Frustrating spins 1 and 5/2 on an 8-site fragment of the kagome lattice

Sites 1, 3…8 have spin s = 1; site 2 has spin s = 5/2. H = Σ J Sᵢ·Sⱼ over 10 bonds:
J = 1 on 1–3, 3–4, 4–5, 4–6, 6–7, 6–8
J = −1 on 2–3
J = x on 1–4, 5–6, 7–8
As x rises from 0, bound the first point x* at which the ground state's total spin changes.

Bounds are rounded outwards (lower ones down, upper ones up), and the intercepts and slopes of the states' lines are rounded up. Percentages come from the printed bounds.

Write H = A + xB. For x ≤ 0, Lieb–Mattis applies to the sublattices {1,4,7,8} and {2,3,5,6}, of spins 4×1 = 4 and 5/2 + 3×1 = 11/2, so S = 3/2. Let E be the lowest energy with S = 3/2, and F that of the other 9 sectors. Certified diagonalization (<0.1 s) gives, at x = 0:
S | multiplets | energy ≥ | slope ⟨B⟩ ≤
1/2 | 189 | −9.602 | 2.129
3/2 | 329 | −10.373 | 2.733
5/2 | 386 | −10.206 | 2.610
7/2 | 356 | −9.914 | 2.390
9/2 | 266 | −9.220 | 2.335
The 5 sectors left out have energy ≥ −8.200.

Split B into solvable pieces:
  S₁·S₄ ≥ −1×(1 + 1) = −2
  S₅·S₆ ≥ −1×(1 + 1) = −2
  S₇·S₈ ≥ −1×(1 + 1) = −2
So B ≥ −2 − 2 − 2 = −6. By Weyl, F ≥ −10.206 − 6x while E's state at x = 0 gives E ≤ −10.372 + 2.733x, so x* ≥ 0.166/8.733 ≥ 0.0190.

E and F are concave, so they lie above their chords and below their states' lines ⟨A⟩ + x⟨B⟩. The spin holds while one of E's lines is under F's chords, and has changed once one of F's lines is under E's chords. A coarse scan first finds the spin changed at x = 1, so start there.
x = 1: E ≥ −9.341 with line −6.995 − 2.344x, and F ≥ −9.555 (S = 7/2) with line −6.643 − 2.91x.
  −10.372 + 2.733x minus F's chord is −0.166 at 0 and 1.916 at 1, so x* ≥ 1×0.166/2.082 ≥ 0.079.
  −6.643 − 2.91x minus E's chord is 3.73 at 0 and −0.212 at 1, so x* ≤ 1×3.73/3.942 ≤ 0.95.
x = 0.5: E ≥ −9.084 with line −10.239 + 2.312x, and F ≥ −9.018 (S = 5/2) with line −9.074 + 0.114x.
  [0, 0.5] is safe: at worst, where two of E's lines meet at 0.133/0.421, −9.508 < −9.456.
  −10.239 + 2.312x minus F's chord is −0.065 at 0.5 and 1.628 at 1, so x* ≥ 0.5 + 0.5×0.065/1.693 ≥ 0.51.
  −6.643 − 2.91x minus E's chord is 0.986 at 0.5 and −0.212 at 1, so x* ≤ 0.5 + 0.5×0.986/1.198 ≤ 0.92.
x = 0.7: E ≥ −8.81 with line −7.941 − 1.238x, and F ≥ −9.043 (S = 5/2) with line −8.751 − 0.414x.
  −10.239 + 2.312x minus F's chord is −0.065 at 0.5 and 0.4224 at 0.7, so x* ≥ 0.5 + 0.2×0.065/0.4874 ≥ 0.526.
  −9.074 + 0.114x minus E's chord is 0.067 at 0.5 and −0.1842 at 0.7, so x* ≤ 0.5 + 0.2×0.067/0.2512 ≤ 0.554.
x = 0.54: E ≥ −8.9928 with line −10.1959 + 2.2283x, and F ≥ −9.0148 (S = 5/2) with line −9.0324 + 0.0329x.
  −10.1959 + 2.2283x minus F's chord is −0.06375 at 0.5 and 0.022182 at 0.54, so x* ≥ 0.5 + 0.04×0.06375/0.085932 ≥ 0.5296.
  −9.0324 + 0.0329x minus E's chord is 0.06805 at 0.5 and −0.021834 at 0.54, so x* ≤ 0.5 + 0.04×0.06805/0.089884 ≤ 0.5303.

So 0.5296 ≤ x* ≤ 0.5303. The width is 0.13% of the lower end, and Weyl's bound reached 3.6% of that end. To first order in x, S = 1/2 would cross at (−9.602 + 10.373)/(2.733 − 2.129) ≈ 1.28. Classical spins start to cant near 0.500. Further diagonalization finds a ground state with S = 5/2 at x = 0.532; S = 7/2 at x = 1, 1.5, 2, 3, 5 and 10.